How a Zeeman field on S8 polarizes the rest of thiazolo[5,4-d]thiazole

Thiazolo[5,4-d]thiazole, C₄H₂N₂S₂, has the SMILES c1nc2scnc2s1, whose order numbers its heavy atoms. It is held planar, with these (y, z) in Å and their images under (y, z) → (−y, −z): C1 (−0.23, 2.16), N2 (−1.23, 1.31), C3 (−0.69, 0.05), S4 (−1.36, −1.51). Hydrogens lie on the outer bisectors, with C–H = 1.09 Å. Ĥ is the Coulomb Hamiltonian of 10 π electrons (62 more are frozen) in 8 orbitals: π₁² π₂² π₃² π₄² π₅² of Hartree–Fock (RHF) in cc-pVDZ, and the 3 virtual π combinations closest to the STO-3G space. Its rounded integrals define a finite-basis problem, not the continuum one. Energies are in Eh, with totals counted from E(RHF) = −1056.576 Eh. The Fock levels are π₁ −0.616 (20% each on C3 and C7), π₂ −0.520 (20% each on C1 and C5), π₃ −0.441 (30% each on S4 and S8), π₄ −0.364 (31% each on S4 and S8), π₅ −0.325 (25% each on C3 and C7), π₆ 0.164 (25% each on C1 and C5), π₇ 0.254 (21% each on C1 and C5) and π₈ 0.332 (30% each on C3 and C7). Percentages are uncertified weights of orbitals on atoms and, below, of vectors in excitations i → a of the RHF determinant (only the largest are listed).

ψ is the lowest of 600 ¹Ag states (in C₂h), with energy E₀. Let O_b be the π spin S_z on atom b, in Löwdin-orthogonalized projections of the valence STO-3G functions. Adding −εO_a to Ĥ, where a is S8, changes ⟨O_b⟩ by εR_b to first order. Bound R_b, first when b is S4. Bounds are rounded outwards. Widths are taken from the printed bounds; other table entries, intermediate steps and diagnostics use unrounded values.

As an exception, the self-response's ratio to the uncoupled one comes from the printed numbers. Its range is rounded outwards.

R_b = 2⟨f|K⁻¹|g⟩, where K = Ĥ − E₀, and f and g are O_aψ and O_bψ, both triplets. An untimed diagonalization, then verified, supplies ψ and the gap in K ⪰ Δ for each symmetry in which f has a part:
symmetry | states | lowest state | Δ | f consists of | ‖f‖ | ‖g‖ | ⟨f, g⟩
³Ag | 744 | 33% π₅ → π₇ | 0.232 | 42% π₃ → π₆ and 23% π₄ → π₇ | 0.178 | 0.178 | 0.0317
³Bu | 768 | 73% π₅ → π₆ | 0.178 | 41% π₄ → π₆ and 22% π₃ → π₇ | 0.1816 | 0.1816 | −0.033

For any x and y, with residuals r = f − Kx and s = g − Ky, J = ⟨f, y⟩ + ⟨x, s⟩ is off by ⟨r|K⁻¹|s⟩. As ‖2K⁻¹ − 1/Δ‖ ≤ 1/Δ, R_b lies in 2J + (⟨r, s⟩ ± ‖r‖‖s‖)/Δ, summed over symmetries (Barnsley–Robinson). With x = y = 0 this is (0.03169 ± 0.1780×0.1780)/0.232 + (−0.03297 ± 0.1816×0.1816)/0.178 ≈ [−0.38, 0.28]. Taking x = f/ω, with f's mean excitation energy ω = 0.359 and 0.346, and y likewise, gives −0.0141 + (0.001722 ± 0.04150×0.04150)/0.232 + (−0.002987 ± 0.05466×0.05466)/0.178 ≈ [−0.048, 0.001]. Later rows make J stationary in larger spaces: the span of O_cψ over all atoms c, or excitations of the determinant. Widths are relative to the uncertified R_b = −0.0223.
x and y | dimension | ms | 2J | centre shift | ± | R_b | relative width | R_a
x = y = 0 | 0 | 5 | 0 | −0.049 | 0.322 | [−0.38, 0.28] | 2960% | [0.00, 0.65]
x ∝ f, y ∝ g | 2 | 7 | −0.0141 | −0.0094 | 0.0242 | [−0.048, 0.001] | 220% | [0.367, 0.416]
span of all O_cψ | 7 | 7 | −0.0166 | −0.0079 | 0.0207 | [−0.046, −0.003] | 193% | [0.372, 0.415]
singles | 15 | 17 | −0.016 | −0.041 | 0.211 | [−0.27, 0.16] | 1930% | [0.30, 0.73]
up to doubles | 150 | 20 | −0.017 | −0.037 | 0.183 | [−0.24, 0.13] | 1660% | [0.32, 0.69]
up to triples | 600 | 16 | −0.022 | −0.0031 | 0.0148 | [−0.040, −0.010] | 135% | [0.384, 0.415]
up to quadruples | 1170 | 29 | −0.0222 | −0.0016 | 0.0076 | [−0.032, −0.016] | 72% | [0.386, 0.402]
up to quintuples | 1467 | 40 | −0.022315 | −0.000005 | 0.000064 | [−0.02239, −0.02225] | 0.63% | [0.38787, 0.38801]

The 7 vectors made from the correlated ψ give an interval 8.6 times narrower than the 150 excitations of the determinant.

For all atoms, beside the uncertified sum over uncoupled RHF orbitals:
b | bonds from S8 | ⟨f, g⟩ | uncoupled | x ∝ f, y ∝ g | span of all O_cψ | up to quintuples | first of all the trial spaces to fix the sign
S8 | 0 | 0.0647 | 0.198 | [0.367, 0.416] | [0.372, 0.415] | [0.38787, 0.38801] | x ∝ f, y ∝ g
C1 | 1 | −0.0291 | −0.077 | [−0.21, −0.09] | [−0.200, −0.102] | [−0.15079, −0.15050] | x ∝ f, y ∝ g
C7 | 1 | −0.0183 | −0.039 | [−0.12, 0.00] | [−0.10, 0.01] | [−0.04687, −0.04664] | up to triples
N2 | 2 | −0.0099 | −0.044 | [−0.16, −0.05] | [−0.149, −0.070] | [−0.10635, −0.10617] | x ∝ f, y ∝ g
C3 | 2 | −0.0046 | −0.023 | [−0.12, 0.01] | [−0.12, −0.01] | [−0.06358, −0.06335] | span of all O_cψ
N6 | 2 | −0.0021 | −0.005 | [−0.07, 0.04] | [−0.056, 0.022] | [−0.01758, −0.01740] | up to quadruples
S4 | 3 | −0.0013 | −0.009 | [−0.048, 0.001] | [−0.046, −0.003] | [−0.02239, −0.02225] | span of all O_cψ
C5 | 3 | 0.0006 | −0.002 | [−0.04, 0.08] | [−0.029, 0.068] | [0.01884, 0.01914] | up to quadruples

Alternation of the sign with the number of bonds provably fails at N2, C3, N6 and C5. The uncoupled estimate has the wrong sign at C5. By the best bounds on R_a, the self-response is 1.95 to 1.96 times the uncoupled one.